Vibrational levels v = 0 to 5 of ⁹Be⁷¹Ga

The ²Π state of ⁹Be⁷¹Ga, not rotating and with electron spin ignored, is modelled in cm⁻¹ on the whole line by

H = −6.831 d²/dx² + V, V = 4297y² + 590y³ − 590y⁴ − 580y⁵, y = 1 − e⁻ˣ < 1.

Here x = 1.8(r − 2.414) for a bond length r in Å, and the reduced mass 7.9961 u gives the kinetic coefficient K = 6.831. V was fitted to CCSD(T)/def2-TZVPP energies from 2.08 to 3.10 Å (rms error 3 cm⁻¹ about its unrounded minimum) and made to keep a single well outside that range; the rounded numbers define H.

Enclose the eigenvalues E₀ < … < E₅. Could a single Morse curve have these 6 levels? All claims are about this model, not about experiment.

Bounds, including derived ones and any figure marked "at least", are rounded outwards (lower ones down, upper ones up). Unless stated otherwise, widths and differences come from the printed numbers.

A lower bound on E₅ from a trial function needs one on E₆ first. The Morse curve M = 3707(y + 0.0014)² − 1 lies under V, since V − M ≈ 0.9927 − 10.38y + 590y² + 590y³ − 590y⁴ − 580y⁵ is never negative for y ≤ 1 (Sturm's theorem). Its levels, 318.7066(v + ½) − 6.831(v + ½)² − 1, are lower bounds by the min–max principle: E₀ ≥ 156.6, E₁ ≥ 461.6, E₂ ≥ 753.0, E₃ ≥ 1030.7, E₄ ≥ 1294.8, E₅ ≥ 1545.2 and E₆ ≥ 1781.9.

As trial functions take φ_v = exp(−(24.3 − v)x − 24.5e⁻ˣ) L_v^(48.6 − 2v)(49e⁻ˣ), with L a Laguerre polynomial. They are the eigenfunctions of a Morse curve close to 4100.3(y + 0.0122)², and their mean energies ε and variances σ² are rational. Kato's inequalities, ε − σ²/(β − ε) ≤ E_v ≤ ε + σ²/(ε − α) for E_(v−1) ≤ α < ε < β ≤ E_(v+1), pass each level's best bound so far to its neighbour. Going down, the first step is 1663.388 − 402.41/(1781.9 − 1663.388) for E₅. Going up from E₀ ≤ 169.40, the first step is 497.527 + 192.3/328.127 for E₁.

v | ε | σ² | lower | upper
0 | 169.392 | 118.7 | 169.02 | 169.40
1 | 497.527 | 192.3 | 496.91 | 498.12
2 | 811.438 | 174.8 | 810.85 | 812.00
3 | 1110.649 | 194.5 | 1109.96 | 1111.31
4 | 1394.748 | 274.2 | 1393.71 | 1395.72
5 | 1663.388 | 402.41 | 1659.99 | 1664.90

Lehmann's method uses all functions at once: if (H − λ)(H − 1781.9) is negative on a j-dimensional space, at least j levels lie between λ and 1781.9, and as at most 6 lie below that, E_(6−j) > λ. Take exp(−(19.3 + k)x − 24.5e⁻ˣ) for k = 0, …, N − 1, which span φ₀ to φ₅ at N = 6. With Ritz values from above, the widths, in parts per million of the fundamental (328.5 cm⁻¹), are as follows. The first row is the table above, and the others are taken before rounding. Only the first row's time includes optimizing the exponents.

functions | E₀ | E₁ | E₂ | E₃ | E₄ | E₅ | time
one each | 1200 | 3700 | 3500 | 4100 | 6100 | 15000 | 500 ms
N = 6 | 2.6 | 48 | 240 | 630 | 1700 | 8900 | 7 ms
N = 10 | <0.001 | 0.0010 | 0.016 | 0.086 | 0.91 | 700 | 10 ms
N = 14 | <0.001 | <0.001 | <0.001 | <0.001 | 0.0065 | 3.1 | 20 ms
N = 18 | <0.001 | <0.001 | <0.001 | <0.001 | <0.001 | 0.11 | 20 ms

Combining the same 6 functions divides the width by 460 for E₀, and by 1.7 for E₅. For v = 1 and 2, ε is provably below E_v (by up to 0.046), so the mean alone would have been a false upper bound. The best of these enclosures for ⁹Be⁷¹Ga, rounded outwards, are:

v | E_v | E_v − 2E_(v−1) + E_(v−2)
0 | [169.09862, 169.09863] | –
1 | [497.55665, 497.55666] | –
2 | [811.48432, 811.48433] | [−14.53038, −14.53034]
3 | [1110.59012, 1110.59013] | [−14.82189, −14.82185]
4 | [1394.56189, 1394.56190] | [−15.13405, −15.13401]
5 | [1663.07550, 1663.07555] | [−15.45818, −15.45810]

A Morse spectrum has equal second differences, so these levels are not one. Extrapolating it from the lowest three gives 10E₂ − 15E₁ + 6E₀ for v = 5. That lies in [1666.08502, 1666.08533], and is too high by at least 3.0 cm⁻¹.

Gaps and ratios use the printed bounds unless stated. Intermediate decimals and uncertified values are each rounded from full precision.